Searching for the best lower bound from a fixed number of operators: 3 electrons in 4 orbitals of BF⁻ at 1.65 Å

BF⁻, with its nuclei 1.65 Å apart along z. We keep 3 electrons in 4 atom-centred combinations of ROHF/cc-pVDZ orbitals of the doublet, and freeze the other 12. They are 1 = sp(B→F), 2 = sp(F→B), 3 = px(B), 4 = py(B).

Let a_p and b_p remove an up and a down electron from orbital p, and E_pq = a_p†a_q + b_p†b_q. Then H = Σ h_pq E_pq + ½ Σ (pq|rs) (E_pq E_rs − δ_qr E_ps) is defined by these rounded integrals, with h_pq = h_qp and (pq|rs) = (qp|rs) = (rs|pq). Any others are set to zero. That can drop small repulsion integrals. With that and the rounding, this H is only a model of the active space. Energies are in millihartree.
h11 = −843, h22 = −1873, h33 = −653, h44 = −701, h12 = −358
(11|11) = 535, (11|22) = 439, (11|33) = 402, (11|44) = 448, (22|22) = 1119, (22|33) = 314, (22|44) = 344, (33|33) = 398, (33|44) = 389, (44|44) = 478
(12|12) = 14, (13|13) = 25, (14|14) = 32, (23|23) = 3, (24|24) = 4, (34|34) = 21
(11|12) = 24, (22|12) = 11, (33|12) = 4, (44|12) = 5
(13|23) = −2, (14|24) = −3

E₀ is the lowest energy of this finite-basis H for N↑ = 2 up and N↓ = 1 down electrons. Write u_p = a_p†a_p and d_p = b_p†b_p for the occupations. ⟨H⟩ is linear in the moments, the expectation values of normal-ordered products, which make up the reduced density matrices (RDMs). As H is real, we can take the state to be real, so that a product and its adjoint have the same moment. Minimizing ⟨H⟩ over all values of the moments that meet a chosen set of necessary conditions is a semidefinite program, and gives a lower bound (the variational 2-RDM method, or bootstrap).

The N-representability conditions that we impose are:
- Sum rules: ⟨(N↑ − 2)X⟩ = ⟨(N↓ − 1)X⟩ = 0, where X is 1, a_p†a_q or b_p†b_q.
- Box bounds: a product of occupations has a moment between 0 and 1, and any other moment is within ±0.5.
- ⟨A†A⟩ ≥ 0 for each single operator A that is a product of one or two creators or annihilators.
- The square O†O has ⟨O†O⟩ ≥ 0 for every real combination O of the operators in a chosen basis, so that their moment matrix ⟨A†B⟩ is positive semidefinite. It has a block for each way of changing N↑ and N↓: a†a (with b†b and 1), a†b, b†a, aa, ba, bb, a†a†, a†b†, b†b†, a, b, a† and b†. Complete blocks give the P (pair), Q (hole pair) and G (particle–hole) conditions.

This H is small enough to diagonalize, so we do that first. To make a trial state, we take the main kets of the exact lowest state, and optimize and round their amplitudes. This trial state, which we don't normalize, gives an upper bound. In its kets, pq creates the singlet pair a_p†b_q† + a_q†b_p†, pp creates a_p†b_p†, and a lone p creates a_p†.
ψ = 100|22 3⟩ + 51|12 3⟩ + 16|11 3⟩ + |13 2⟩
Its energy is U ≈ −2997.655, and its correlation energy, counted from the determinant of its most occupied natural orbitals, is 7.8. The orbitals hold 0.37, 1.63, 1.00 and 0.00 electrons. By the gap we mean U minus the lower bound, and by a gain or loss a rise or fall of the lower bound. We also solve with complete blocks beforehand, and use that bound and E₀ to judge our progress and decide when to stop.

We start with an empty basis. The bound is then −3604.

We may add 15 operators, and want the smallest gap. We first choose them greedily. At each step we look for single operators or small groups that would rule out the current minimizer, and shortlist them, mainly by cheap estimates that use ψ. We try each candidate by solving again, and keep the one that raises the bound most per operator. Those that we show or work through are picked afterwards: the winner, and a sample that favours large gains and violations. Choices are made before rounding, and ties or very near ties are broken arbitrarily. Gains, losses and computed bounds follow from the rounded gaps, so a very small gain or loss shows as zero. Moments, matrix entries, weights and other diagnostics are each rounded from unrounded values, so they can disagree in the last digits, or show as zero when small. Numbers are computed in floating point unless they are called proved. Proved bounds are rounded outwards, and the windows between them come from the printed numbers, as do percentages. By the minimizer we mean the optimal moments, taken near their analytic centre if they aren't unique.

In tables, O combines the new operators, and perhaps some already in the basis, so that its square has a negative average at the minimizer.

Steps 1 and 2, showing only what we keep:
step | gap | add | O | ⟨O†O⟩ | in ψ | gain
1 | 606 | d1, b1†b2 | d1 − 0.4 b1†b2 | −0.24 | 0.008 | 154
2 | 452 | 1, a2†a1 | a2†a1 + 0.7 d1 − 0.4 | −1.0 | 0.10 | 140

The dual solution is a certificate: it writes ⟨H⟩ as the bound plus nonnegative terms, such as weighted squares. A term's slack is its value in ψ, so the slacks add up to the gap and show where the bound, or ψ, falls short. In a tight certificate, an operator's square can therefore have a large weight only if the operator nearly annihilates ψ. A certificate's split into squares isn't unique, so squares that we quote in different places can come from different splits.

Step 3. The gap is 312. We try 23 candidates, and show 9.
(a) The minimizer has ⟨d3a1†a2⟩ = 0.5 (0.00 in ψ; coefficient 8 in ⟨H⟩, counting every term with this moment), ⟨u1⟩ = 0.25, ⟨d3⟩ = 0 and ⟨u1u2⟩ = 0. For O = d3 − 0.8 a2†a1,
⟨O†O⟩ = ⟨d3⟩ + 0.64[⟨u1⟩ − ⟨u1u2⟩] − 1.6⟨d3a1†a2⟩ = 0.00 + 0.16 − 0.80 = −0.64, against 0.12 in ψ.
Adding d3 would constrain ⟨d3a1†a2⟩ and ⟨d3b1†b2⟩, whose box-bound terms have slack 1 + 1 = 2. It gains 8.
(b) The minimizer has ⟨a1†b2†b1a2⟩ = −0.5 (0.17 in ψ; coefficient 28 in ⟨H⟩), ⟨u2⟩ = 0.75, ⟨d1⟩ = 0.21, ⟨d2⟩ = 0.79, ⟨d1d2⟩ = 0, ⟨a1†a2⟩ = 0.5, ⟨b1†b2⟩ = 0.41 and ⟨d1a1†a2⟩ = 0.09. For O = b1†b2 + 0.9 a1†a2 − 0.8 d1 − 0.5,
⟨O†O⟩ = [⟨d2⟩ − ⟨d1d2⟩] + 0.81[⟨u2⟩ − ⟨u1u2⟩] + 0.64⟨d1⟩ + 0.25 + 1.8⟨a1†b2†b1a2⟩ − 2.6⟨b1†b2⟩ − 1.44⟨d1a1†a2⟩ − 0.9⟨a1†a2⟩ + 0.8⟨d1⟩ = 1.78 (diagonal) − 2.38 (cross terms) = −0.60, against 0.88 in ψ.
Adding a1†a2 would constrain ⟨a1†a2⟩ and ⟨a1†b2†b1a2⟩, whose box-bound terms have slack 29 + 19 = 48. It gains 63.
Gains from other candidates: u2 → 48; u3 → 1; b2†b1 → 20; d2 → 11; d4 → 7; a1†b3 and a3†b1 → 25; b1a1, b3a3 and b4a4 → 78.
We keep a1†a2, which moves an electron from sp(F→B) to sp(B→F). The new certificate has a1†a2 in the square of a2†a1 + 0.31 a1†a2 + 0.1 b1†b2 − 0.58 + …, with weight 453, and its cross terms with a1†a2 supply −162 of the coefficient −716 of ⟨a1†a2⟩ in ⟨H⟩.

Step 4. The gap is 249.3. We try 22 candidates, and show 8.
Terms with most slack, taking at most one from each block: 64(0.5 + ⟨a1†b4†b1a4⟩) has 32; 64(0.5 + ⟨a1†b1†b4a4⟩) has 32; 50(0.5 + ⟨a1†b1†b3a3⟩) has 25.
The off-diagonal moments that lower the minimizer's energy most, relative to ψ, are ⟨a1†b4†b1a4⟩ = −0.5 (0.00 in ψ; coefficient 64 in ⟨H⟩), ⟨a1†b1†b4a4⟩ = −0.5 (0.00 in ψ; coefficient 64 in ⟨H⟩), ⟨u1b1†b2⟩ = −0.5 (0.05 in ψ; coefficient 48 in ⟨H⟩) and ⟨a1†a2⟩ = 0.42 (0.38 in ψ; coefficient −716 in ⟨H⟩).
The minimizer has ⟨a1†b1†b3a3⟩ = −0.5 (0.00 in ψ; coefficient 50 in ⟨H⟩), ⟨d1⟩ = 0.21, ⟨d3⟩ = 0, ⟨u1d3⟩ = 0 and ⟨u3d1⟩ = 0.21. For O = a1†b3 − a3†b1,
⟨O†O⟩ = [⟨d3⟩ − ⟨u1d3⟩] + [⟨d1⟩ − ⟨u3d1⟩] + 2⟨a1†b1†b3a3⟩ = 0.00 + 0.00 − 1.00 = −1.00, against 0 in ψ.
Adding a1†b3 and a3†b1 would constrain ⟨a1†b1†b3a3⟩, whose box-bound term has slack 25. They gain 25.0.
Other candidates:
add | O | ⟨O†O⟩ | in ψ | gain
u1 | u1 − 0.5 a1†a2 + 0.5 b1†b2 | −0.35 | 0.18 | 15.4
a3†a1, b1†b3 | a3†a1 + b1†b3 | −1.0 | <0.01 | 25.0
u4 | u4 − 0.5 b1†b2 | −0.30 | 0.21 | 7.1
b2†b1 | a2†a1 + 0.8 b2†b1 + 0.3 a1†a2 − 0.8 | −0.074 | 0.046 | 1.4
d2 | a2†a1 + 0.8 d2 − 0.7 | −1.0 | 0.28 | 10.1
d3 | d3 − 0.8 a2†a1 | −0.65 | 0.12 | 7.1
b1a1, b3a3, b4a4 | b1a1 + b3a3 + b4a4 | −3.0 | 0.02 | 78.0
We keep b1a1, b3a3 and b4a4. The new certificate has b1a1 in the square of b4a4 + 0.78 b3a3 + 0.22 b1a1, with weight 148, and its cross terms with b1a1 supply all of the coefficient 64 of ⟨a1†b1†b4a4⟩ in ⟨H⟩.

Step 5. The gap is 171.3. We try 22 candidates, and show 7.
Terms with most slack: 64(0.5 + ⟨a1†b4†b1a4⟩) has 32; 50(0.5 + ⟨a1†b3†b1a3⟩) has 25.
Off the diagonal, the energy is lowered most by ⟨a1†b4†b1a4⟩ = −0.5 (0.00 in ψ; coefficient 64 in ⟨H⟩), ⟨u1b1†b2⟩ = −0.5 (0.05 in ψ; coefficient 48 in ⟨H⟩) and ⟨a1†a2⟩ = 0.42 (0.38 in ψ; coefficient −716 in ⟨H⟩).
The minimizer has ⟨d2a1†a2⟩ = −0.5 (0.33 in ψ; coefficient 22 in ⟨H⟩), ⟨u1⟩ = 0.23, ⟨u2⟩ = 0.77, ⟨u1d2⟩ = 0.23, ⟨u2d2⟩ = 0.55 and ⟨a1†a2⟩ = 0.42. For O = b2†a1 − 0.9 b2†a2,
⟨O†O⟩ = [⟨u1⟩ − ⟨u1d2⟩] + 0.81[⟨u2⟩ − ⟨u2d2⟩] − 1.8[⟨a1†a2⟩ − ⟨d2a1†a2⟩] = 0.00 + 0.18 − 1.66 = −1.48, against 0.05 in ψ.
Adding b2†a1 and b2†a2 would constrain ⟨d2a1†a2⟩, whose box-bound term has slack 10. They gain 10.6.
Other candidates:
add | O | ⟨O†O⟩ | in ψ | gain
u1 | u1 − 0.5 a1†a2 + 0.5 b1†b2 | −0.35 | 0.18 | 15.3
d3 | d3 − 0.8 a2†a1 | −0.65 | 0.12 | 7.1
d4 | d4 − 0.6 a2†a1 + 0.5 b1†b2 | −0.73 | 0.21 | 6.1
a1†b1, a1†b2, a4†b4 | a1†b1 − 0.9 a1†b2 − 0.9 a4†b4 | −2.7 | 0.10 | 49.4
a1†b1, a4†b4 | a4†b4 − 0.8 a1†b1 | −0.66 | 0.10 | 31.6
a1†b2†, a2†b2† | a2†b2† + 0.9 a1†b2† | −1.5 | 0.05 | 11.2
We keep a1†b1, a1†b2 and a4†b4. The operator a1†b2 − 2.2 a1†b1 takes an electron from the antibonding combination of sp(F→B) and sp(B→F), φ2 − 2.2φ1 (where φ_p is orbital p), which holds only 0.004 down electrons. So its square averages to only 0.0065 in ψ, against 0.65 for a1†b2 alone. The new certificate has a1†b2 in the square of a1†b1 − 0.61 a1†b2 − 0.23 a4†b4, with weight 21, and its cross terms with a1†b2 supply 26 of the coefficient 48 of ⟨u1b1†b2⟩ in ⟨H⟩.

Step 6. The gap is 121.9. We try 22 candidates, and show 9.
Terms with most slack: 50(0.5 + ⟨a1†b3†b1a3⟩) has 25; 42(0.5 + ⟨a3†b4†b3a4⟩) has 21; 12(0.5 + ⟨d2a1†a2⟩) has 10.
Off the diagonal, the energy is lowered most by ⟨a1†b3†b1a3⟩ = −0.5 (0.00 in ψ; coefficient 50 in ⟨H⟩), ⟨a1†a2⟩ = 0.419 (0.384 in ψ; coefficient −716 in ⟨H⟩) and ⟨a3†b4†b3a4⟩ = −0.5 (0.00 in ψ; coefficient 42 in ⟨H⟩).
The minimizer has ⟨d2a1†a2⟩ = −0.5 (0.33 in ψ; coefficient 22 in ⟨H⟩) and ⟨a2†b4†b2a4⟩ = −0.5 (0.00 in ψ; coefficient 8 in ⟨H⟩). For A = b2†a1, B = b2†a2 and C = b4†a4,
⟨A†A⟩ = ⟨u1⟩ − ⟨u1d2⟩ = 0.00
⟨A†B⟩ = ⟨a1†a2⟩ − ⟨d2a1†a2⟩ = 0.92, ⟨B†B⟩ = ⟨u2⟩ − ⟨u2d2⟩ = 0.21
⟨A†C⟩ = −⟨a1†b4†b2a4⟩ = 0.02, ⟨B†C⟩ = −⟨a2†b4†b2a4⟩ = 0.5, ⟨C†C⟩ = ⟨u4⟩ − ⟨u4d4⟩ = 0.00
So O = A − B + 0.5C has ⟨O†O⟩ = −2.1, against 0.08 in ψ.
Adding b2†a1, b2†a2 and b4†a4 would constrain ⟨d2a1†a2⟩ and ⟨a2†b4†b2a4⟩, whose box-bound terms have slack 10 + 4 = 14. They gain 14.4.
Other candidates:
add | O | ⟨O†O⟩ | in ψ | gain
d2 | a2†a1 + 0.8 d2 − 0.7 | −1.0 | 0.28 | 10.1
d3 | d3 − 0.8 a2†a1 | −0.65 | 0.12 | 7.1
a2†b1, a2†b2, a3†b3 | a2†b1 − 0.9 a2†b2 + 0.9 a3†b3 | −2.7 | 0.06 | 85.6
a2†b2 | a4†b4 − 0.8 a2†b2 | −0.65 | 0.11 | 10.6
a3†b3 | a3†b3 − a4†b4 | −1.0 | <0.01 | 47.8
b2†a1, b2†a2 | b2†a1 − 0.9 b2†a2 | −1.5 | 0.05 | 10.8
b3a1, b1a3 | b3a1 + 0.8 b1a3 | −0.67 | 0.11 | 24.8
a1†b2†, a2†b2† | a2†b2† + 0.9 a1†b2† | −1.5 | 0.05 | 11.1
We keep a3†b3, which flips the spin in px(B). The new certificate has a3†b3 in the square of a3†b3 − 0.05 a1†b1 − 0.04 a4†b4 + …, with weight 551, and its cross terms with a3†b3 supply all of the coefficient 50 of ⟨a1†b3†b1a3⟩ in ⟨H⟩.

Step 7. The gap is 74.1. We try 22 candidates, and show 13.
Slack in each block or other part of the certificate, leaving out any that rounds to zero: box bounds 50, single operators 13, a†a 10, a†b 1.
Terms with most slack: 12(0.5 + ⟨d2a1†a2⟩) has 10; the square of d1 − 0.75 a2†a1 − 0.57 b1†b2 + 0.44 + … with weight 328 has 9; the square of a2†b2† with weight 389 has 6.
(a) The minimizer has ⟨u4b1†b2⟩ = 0.5 (0.00 in ψ; coefficient 10 in ⟨H⟩), ⟨u4d1⟩ = 0 and ⟨u4d2⟩ = 0.00. For O = b1a4 − b2a4,
⟨O†O⟩ = ⟨u4d1⟩ + ⟨u4d2⟩ − 2⟨u4b1†b2⟩ = 0.00 + 0.00 − 1.00 = −1.00, against 0 in ψ.
Adding b1a4 and b2a4 would constrain ⟨u4b1†b2⟩, whose box-bound term has slack 6. They gain 6.0, though neither helps alone.
(b) The minimizer has ⟨u2b1†b2⟩ = −0.25 (0.33 in ψ; coefficient 22 in ⟨H⟩) and ⟨a2†b3†b1a3⟩ = 0.5 (0.00 in ψ; coefficient −4 in ⟨H⟩). For A = a2†b1, B = a2†b2 and C = a3†b3,
⟨A†A⟩ = ⟨d1⟩ − ⟨u2d1⟩ = 0
⟨A†B⟩ = ⟨b1†b2⟩ − ⟨u2b1†b2⟩ = 0.66, ⟨B†B⟩ = ⟨d2⟩ − ⟨u2d2⟩ = 0.23
⟨A†C⟩ = −⟨a2†b3†b1a3⟩ = −0.5, ⟨B†C⟩ = −⟨a2†b3†b2a3⟩ = 0.5, ⟨C†C⟩ = ⟨d3⟩ − ⟨u3d3⟩ = 0.00
So O = A − 0.9B + 0.9C has ⟨O†O⟩ = −2.7, against 0.06 in ψ.
Adding a2†b1 and a2†b2 would constrain ⟨d2a1†a2⟩, ⟨a2†b4†b2a4⟩, ⟨a2†b3†b2a3⟩, ⟨a2†b4†b1a4⟩ and ⟨a2†b3†b1a3⟩, whose box-bound terms have slack 10 + 4 + 3 + 3 + 2 = 22. They gain 37.8, and separately they gain 15.8 and 13.6.
Gains from other candidates: u2 → 17.5; u3 → 1.6; b2†b1 → 1.4; d2 → 10.1; a2†b1 → 15.8; a2†b2 → 13.6; b1†a4 and b2†a4 → 6.0; b1a2 → 5.8; b2a2 → 8.2; a1†b2† and a2†b2† → 11.1; a2†b1† and a2†b2† → 7.9.
We keep a2†b1 and a2†b2. The operator a2†b2 − 2.2 a2†b1 takes an electron from the antibonding combination of sp(F→B) and sp(B→F), φ2 − 2.2φ1, which holds only 0.004 down electrons. So its square averages to only 0.016 in ψ, against 0.17 for a2†b2 alone. The new certificate has a2†b2 in the square of a1†b1 − 0.56 a1†b2 − 0.56 a2†b1 + 0.33 a2†b2 + …, with weight 32, and its cross terms with a2†b2 supply 12 of the coefficient 22 of ⟨u2b1†b2⟩ in ⟨H⟩.

Step 8. The gap is 36.3. We try 11 candidates, and show 10.
Terms with most slack: the square of a2†a1 − 0.48 d1 + 0.42 b1†b2 − 0.58 + … with weight 398 has 11; 8.0(0.5 + ⟨a2†b2†b4a4⟩) has 4.0; the square of a2†b1 + 0.2 a4†b4 + 0.07 a3†b3 + 0.05 a1†b2 + … with weight 585 has 3.6.
(a) The minimizer has ⟨d3a1†a2⟩ = 0.5 (0.00 in ψ; coefficient 8 in ⟨H⟩), ⟨u1⟩ = 0.22, ⟨d3⟩ = 0.00 and ⟨u1u2⟩ = 0. For O = d3 − 0.8 a2†a1,
⟨O†O⟩ = ⟨d3⟩ + 0.64[⟨u1⟩ − ⟨u1u2⟩] − 1.6⟨d3a1†a2⟩ = 0.00 + 0.14 − 0.80 = −0.66, against 0.12 in ψ.
Adding d3 would constrain ⟨d3a1†a2⟩ and ⟨d3b1†b2⟩, whose box-bound terms have slack 1.0 + 1.0 = 2.0. It gains 3.0.
(b) The minimizer has ⟨a1†b2†b1a2⟩ = 0.063 (0.17 in ψ; coefficient 28 in ⟨H⟩), ⟨u2⟩ = 0.78, ⟨d1⟩ = 0.19, ⟨d1d2⟩ = 0, ⟨a1†a2⟩ = 0.395, ⟨b1†b2⟩ = 0.389 and ⟨a1†b1†b2a2⟩ = 0.05. For O = b2†b1 + 0.9 a2†a1 + 0.3 a1†a2 − 0.8,
⟨O†O⟩ = [⟨d1⟩ − ⟨d1d2⟩] + 0.81[⟨u1⟩ − ⟨u1u2⟩] + 0.09[⟨u2⟩ − ⟨u1u2⟩] + 0.64 + 1.8⟨a1†b2†b1a2⟩ + 0.6⟨a1†b1†b2a2⟩ − 1.6⟨b1†b2⟩ − 1.92⟨a1†a2⟩ = 1.078 (diagonal) − 1.237 (cross terms) = −0.159, against 0.061 in ψ.
Adding b2†b1 gains 12.6.
Gains from other candidates: u1 → 1.8; u2 → 6.1; u4 → 0.8; d2 → 9.5; d4 → 2.2; b2a1 → 7.0; b1a2 → 5.0; b2a2 → 7.0.
We keep b2†b1, which moves an electron from sp(B→F) to sp(F→B). To see why b2†b1 and the constant go together, note that b2†b1|12 3⟩ = |22 3⟩ and b2†b1|13 2⟩ = −|22 3⟩. In ψ, |12 3⟩, |13 2⟩ and |22 3⟩ have amplitudes 51, 1 and 100, so they cancel in b2†b1 − 0.5. Its square averages to 0.051 in ψ, against 0.18 for b2†b1 alone. The new certificate has b2†b1 in the square of b2†b1 + 0.98 d1 − 0.23 b1†b2 − 0.55 + …, with weight 500, and its cross terms with b2†b1 supply −550 of the coefficient −716 of ⟨b1†b2⟩ in ⟨H⟩.

With 15 operators added, the bound is −3021.31 and the gap is 23.65.

Later choices can make earlier ones redundant, so we next try swaps. We take out each of the added operators in turn, try up to 20 likely others in its place, and list the best of them. For up to seven rounds we make the best swap, unless it gains very little. After the first round, a table may show only the best swap and a random sample of the others.

Swap 1. The gap is 23.65.
Terms with most slack: 8.0(0.5 + ⟨a2†b2†b4a4⟩) has 4.0; 6.0(0.5 − ⟨a1†b2†b4a4⟩) has 3.0; 6.0(0.5 + ⟨a2†b2†b3a3⟩) has 3.0.
take out | gap without it | put in | gap then
1 | 213.7 | u2 | 22.52
a1†a2 | 72.9 | u2 | 21.86
a2†a1 | 181.0 | u2 | 30.0
d1 | 29.22 | b2a1 | 21.90
b1†b2 | 24.53 | b2a2 | 16.73
b2†b1 | 36.3 | d2 | 26.79
a1†b1 | 109.0 | u1 | 85.6
a1†b2 | 59.3 | u1 | 36.2
a2†b1 | 56.8 | u2 | 30.4
a2†b2 | 47.9 | d2 | 37.7
a3†b3 | 76.5 | b2a2 | 67.8
a4†b4 | 86.4 | b2a2 | 77.7
b1a1 | 80.7 | b2a2 | 73.7
b3a3 | 69.7 | b2a2 | 63.9
b4a4 | 76.7 | b2a2 | 71.8
Without b1†b2, the minimizer has ⟨a2†b2†b3a3⟩ = −0.5 (0.00 in ψ; coefficient 6 in ⟨H⟩), ⟨u2d2⟩ = 0.63 and ⟨u3d3⟩ = 0. For O = b3a3 + 0.5 b2a2,
⟨O†O⟩ = ⟨u3d3⟩ + 0.25⟨u2d2⟩ + ⟨a2†b2†b3a3⟩ = 0.00 + 0.16 − 0.50 = −0.34, against 0.16 in ψ.
We swap b1†b2 for b2a2.

Swap 2. The gap is 16.73.
Terms with most slack: 6.0(0.5 − ⟨a1†b2†b4a4⟩) has 3.0; 6.0(0.5 − ⟨a2†b1†b4a4⟩) has 3.0; the square of b2†b1 + 0.78 a2†a1 + 0.63 d1 − 0.91 + … with weight 353 has 2.4.
Off the diagonal, the energy is lowered most by ⟨d4b1†b2⟩ = −0.5 (0.00 in ψ; coefficient 16 in ⟨H⟩), ⟨d4a1†a2⟩ = −0.50 (0.00 in ψ; coefficient 10 in ⟨H⟩), ⟨a1†a2⟩ = 0.389 (0.384 in ψ; coefficient −716 in ⟨H⟩) and ⟨a1†b2†b4a4⟩ = 0.5 (0.00 in ψ; coefficient −6 in ⟨H⟩).
take out | gap without it | put in | gap then
a2†a1 | 175.0 | u2 | 27.75
b2†b1 | 197.3 | b1a2 | 11.37
a1†b2 | 54.9 | b2a1 | 31.8
a4†b4 | 79.5 | b1a2 | 73.7
b3a3 | 65.7 | b1a2 | 61.8
b4a4 | 73.6 | d3 | 70.6
Without b2†b1, the minimizer has ⟨a2†b1†b3a3⟩ = 0.5 (0.00 in ψ; coefficient −4 in ⟨H⟩), ⟨u2d1⟩ = 0.00 and ⟨u3d3⟩ = 0.00. For O = b1a2 − b3a3,
⟨O†O⟩ = ⟨u2d1⟩ + ⟨u3d3⟩ − 2⟨a2†b1†b3a3⟩ = 0.00 + 0.00 − 1.00 = −1.00, against 0.16 in ψ.
We swap b2†b1 for b1a2.

Swap 3. The gap is 11.37.
Slack by part: box bounds 8.7, a†a 2.4, a†b 0.2, ba 0.1.
Terms with most slack: 6.0(0.5 − ⟨a1†b2†b4a4⟩) has 3.0; the square of a2†a1 + 0.24 d1 + 0.24 a1†a2 − 0.52 with weight 535 has 2.4; 4.0(0.5 − ⟨a1†b2†b3a3⟩) has 2.0.
take out | gap without it | put in | gap then
1 | 201.7 | u2 | 9.77
a1†a2 | 52.4 | u2 | 9.79
d1 | 41.8 | b1†b2 | 12.19
a1†b1 | 107.5 | b2a1 | 70.7
a2†b1 | 204.5 | b2†b1 | 37.0
Without the constant, the minimizer has ⟨u1⟩ = 0.00 (0.19 in ψ), ⟨a1†a2⟩ = 0.5 (0.38 in ψ; coefficient −716 in ⟨H⟩), ⟨u2⟩ = 1.00 and ⟨u1u2⟩ = 0. For O = a2†a1 − 0.4 u2,
⟨O†O⟩ = [⟨u1⟩ − ⟨u1u2⟩] + 0.16⟨u2⟩ − 0.8⟨a1†a2⟩ = 0.00 + 0.16 − 0.40 = −0.24, against 0.009 in ψ.
We swap the constant for u2.

Swap 4. The gap is 9.77.
take out | gap without it | put in | gap then
a1†a2 | 9.85 | b2a1 | 4.79
a2†a1 | 201.7 | 1 | 36.8
d1 | 41.8 | b1†b2 | 10.63
a1†b2 | 45.5 | b2a1 | 12.69
a3†b3 | 62.6 | b2a1 | 57.6
b2a2 | 199.2 | b2a1 | 19.87
Without a1†a2, the minimizer has ⟨a1†b2†b3a3⟩ = 0.5 (0.00 in ψ; coefficient −4 in ⟨H⟩), ⟨u1d2⟩ = 0.18 and ⟨u3d3⟩ = 0.00. For O = b3a3 − 0.8 b2a1,
⟨O†O⟩ = ⟨u3d3⟩ + 0.64⟨u1d2⟩ − 1.6⟨a1†b2†b3a3⟩ = 0.00 + 0.12 − 0.80 = −0.68, against 0.11 in ψ.
We swap a1†a2 for b2a1.

Swap 5. The gap is 4.79.
Slack by part: box bounds 3.71, a†a 0.68, a†b 0.34, ba 0.06.
Terms with most slack: 2.0(0.5 − ⟨d3a1†a2⟩) has 1.0; 2.0(0.5 − ⟨d3b1†b2⟩) has 1.0; 2.0(0.5 + ⟨d4b1†b2⟩) has 1.0.
take out | gap without it | put in | gap then
a2†a1 | 196.6 | – | –
u2 | 196.6 | 1 | 47.3
d1 | 36.8 | b1†b2 | 5.66
a1†b1 | 68.6 | b2†b1 | 61.2
a1†b2 | 12.76 | b2†b1 | 9.55
a2†b1 | 36.5 | b1†b2 | 25.62
a2†b2 | 26.47 | b1†b2 | 15.52
a3†b3 | 57.7 | d3 | 56.7
a4†b4 | 67.6 | d3 | 66.6
b1a1 | 62.2 | d3 | 61.2
b2a1 | 9.85 | d3 | 8.85
b1a2 | 17.88 | b2†b1 | 9.57
b2a2 | 19.97 | b2†b1 | 11.49
b3a3 | 57.8 | d3 | 56.8
b4a4 | 67.8 | d3 | 66.8
These swaps would gain very little, if anything, so we stop.

A greedy search favours the blocks that it has already opened. So for each block that lacks more than 4 operators at the start, we also try filling it first, and using the others only once it stops gaining. In both stages we undo any last steps that gain little per operator. These are the operators picked, with the gap after each:
Block a†a first: d1 and b1†b2 → 452; the constant and a2†a1 → 312; a1†a2 → 249.3; u1 → 233.9; a3†a1, b1†b3 and b3†b1 → 190.6; a4†a1 and b1†b4 → 158.6; a1†a4 → 126.6; u2 → 111.8; b2†b1 → 98.4; d2 → 88.5.
Block a†b first: a1†b1, a1†b2, a2†b1 and a4†b4 → 516; a3†b3 → 466; a2†b2 → 427; a1†b4 and a4†b1 → 395; a2†b4 and a4†b2 → 384; a1†b3, a2†b3, a3†b1 and a3†b2 → 62.4.
Block b†a first: b1†a1, b1†a2, b2†a1 and b4†a4 → 531; b2†a2 → 501; b3†a3 → 474; b1†a4 and b2†a4 → 426; b4†a1 → 417; b4†a2 → 409; b1†a3 and b2†a3 → 319; b3†a1 → 305; b3†a2 → 293.6.
Block aa first: a3a1 and a3a2 → 604; a4a1 and a4a2 → 457; d1 and b1†b2 → 303; b1a1, b3a3 and b4a4 → 224.8; a1†b1†, a1†b2†, a2†b1† and a2†b2† → 140.3; b2a1 and b2a2 → 107.4.
Block ba first: b1a1, b3a3 and b4a4 → 528; b2a1 and b1a2 → 478; b2a2 → 452; b4a1, b1a4 and b2a4 → 376; b3a1, b1a3 and b2a3 → 235.1; b4a2 → 221.8; b3a2 → 179.0.
Block bb first: we find no operator or small group in it that is worth adding.
Block a†a† first: a1†a4† and a2†a4† → 604; a1†a3† and a2†a3† → 457; d1 and b1†b2 → 303; b1a1, b3a3 and b4a4 → 224.8; a1†b1†, a1†b2†, a2†b1† and a2†b2† → 140.3; b2a1 and b2a2 → 107.4.
Block a†b† first: a1†b1†, a1†b2†, a2†b1† and a2†b2† → 497; a4†b4† → 487; a3†b3† → 454; a1†b4† and a2†b4† → 433; a1†b3† and a2†b3† → 357; a4†b2† → 350; a3†b2† → 345; a4†b1† → 342; a3†b1† → 219.0.
Block b†b† first: b1†b4† and b2†b4† → 602; b1†b3† and b2†b3† → 450; a2†a1 and u2 → 301; b1a1, b3a3 and b4a4 → 223.1; a1†b1†, a1†b2†, a2†b1† and a2†b2† → 138.6; b1†b2 → 120.1; a4†b4† → 110.6.
We also try a beam search, with a tighter shortlist. It extends each basis by only its most promising candidates, and keeps the best four such bases of each size, counting those with equal gaps as one. It picks these, with the gap after each: d1 and b1†b2 → 452; a2†a1 → 426; u2 → 264.3; b2†b1 → 238.2; b1a1, b3a3 and b4a4 → 160.2; b2a1 → 138.9; a1†b1 and a4†b4 → 107.2; a3†b3 → 61.3; a1†b2, a2†b1 and a2†b2 → 16.20.

We can also work downwards, by completing blocks and then repeatedly dropping the new operators that the certificate needs least, until few enough are left:
blocks completed | new operators | gap with them all | left after pruning | gap
a†a | 33 | 3.79 | 1, a1†a2, a1†a3, a2†a1, u2, a3†a1, a3†a4, a4†a1, b1†b2, b2†b1, d2, b3†b1, b3†b4, b4†b1, b4†b3 | 147.8
all | 137 | 0.017 | a1†b1, a1†b2, a2†b1, a2†b2, b1a1, b2a1, b3a1, b4a1, b1a2, b2a2, b1a3, b1a4, b4a4, a1†b2†, a2†b2† | 94.8
We also try completing block a†b, block b†a, block ba or block a†b†, but even that doesn't beat the greedy choice, so we don't prune them.

The best choice that we kept is a2†a1, u2, d1, a1†b1, a1†b2, a2†b1, a2†b2, a3†b3, a4†b4, b1a1, b2a1, b1a2, b2a2, b3a3 and b4a4, with a gap of 4.79 against the greedy 23.65. It has 11 operators in common with the greedy choice.

Completing every block, which gives all of P, Q and G, would leave a gap of 0.017. Adding the T1 and T2 conditions as well, ⟨O†O + OO†⟩ ≥ 0 for every cubic O, would leave 0.017.

For a proof in whole numbers, we take the conditions that we chose, and leave out operators or split blocks wherever that loses little. We then search for whole numbers near their sum-of-squares certificate for 2⟨H⟩, by lattice reduction and simulated annealing. Each Gram matrix Z below is given by its lower triangle. It is positive semidefinite, since in Gaussian elimination every pivot is positive, and so Σ Z_AB ⟨A†B⟩ ≥ 0.

a2†a1: 1340
u2: −690 356
d1: 314 −162 74
Pivots: 1340, 0.70, 0.28

a2†b1: 2117
a4†b4: 6 1043
a3†b3: 4 −42 938
a1†b1: 567 −64 −50 425
a2†b2: −524 −8 −6 −125 131
a1†b2: −173 6 4 −172 36 73
Pivots: 2117, 1043, 936, 266, 0.42, 0.01

b1a2: 1029
b4a4: −6 1023
b3a3: −4 42 920
b1a1: 291 64 50 413
b2a2: −512 8 6 −145 255
b2a1: −97 −6 −4 −134 48 45
Pivots: 1029, 1023, 918, 324, 0.20, 0.14

Single squares, with |O|² = O†O: 1385|a2†b4|² + 1378|a2†b3|²
Sum rules: (N↑ − 2)(−1706 + 1102 u1 + 32 a1†a2 + 970 u2 − 348 u3 − 290 u4 + 864 d1 + 20 b1†b2 + 688 d2 + 541 d3 + 647 d4) + (N↓ − 1)(−2574 + 218 u1 + 20 a1†a2 + 1426 u2 − 60 u3 − 1280 d1 + 24 b1†b2 − 1400 d2 − 1394 d3 − 1379 d4)
Subtract the averages of all these from 2⟨H⟩. For example, these coefficients of 2⟨H⟩ split as follows:
⟨a1†a2⟩: −1432 = −1380 (a†a) − 52 (sum rules)
⟨b1†b2⟩: −1432 = −1392 (a†b) − 40 (sum rules)
⟨u1b1†b2⟩: 96 = 344 (a†b) − 268 (ba) + 20 (sum rules)
⟨u3a1†a2⟩: 24 = 32 (sum rules) − 8 (remainder)
⟨d1a1†a2⟩: 96 = 628 (a†a) − 1134 (a†b) + 582 (ba) + 20 (sum rules)
⟨a1†b2†b1a2⟩: 56 = 250 (a†b) − 194 (ba)
⟨a1†b1†b2a2⟩: 56 = 346 (a†b) − 290 (ba)
⟨d2a1†a2⟩: 44 = −72 (a†b) + 96 (ba) + 20 (sum rules)
⟨u2b1†b2⟩: 44 = 1048 (a†b) − 1024 (ba) + 20 (sum rules)
⟨u3b1†b2⟩: 16 = 20 (sum rules) − 4 (remainder)
The remainder is −5986 − 8⟨u3⟩ + 14⟨u4⟩ + 34⟨d3⟩ + 38⟨d4⟩ + 118⟨u1u2⟩ + 20⟨u1u4⟩ + 45⟨u1d3⟩ + 31⟨u1d4⟩ + 39⟨u2d3⟩ + 1374⟨u3u4⟩ + 333⟨u3d3⟩ + 191⟨u3d4⟩ + 32⟨u4d1⟩ + 237⟨u4d3⟩ + 329⟨u4d4⟩ + 3530⟨d1d2⟩ + 3428⟨d1d3⟩ + 3491⟨d1d4⟩ + 3416⟨d2d3⟩ + 3459⟨d2d4⟩ + 3509⟨d3d4⟩ − 8⟨u3a1†a2⟩ − 4⟨d3a1†a2⟩ − 4⟨u3b1†b2⟩ + 8⟨d4b1†b2⟩, which by the box bounds is at least −6006.
So E₀ ≥ −6006/2. The computed bound was −3002.45, so this shorter proof gives up 0.55.

With the trial state, we have proved −3003.00 ≤ E₀ ≤ −2997.65, a window of 5.35, or 69% of ψ's correlation energy. Our earlier diagonalization gave E₀ ≈ −2997.67, so the lower bound is off by 5.33 and the upper by 0.02.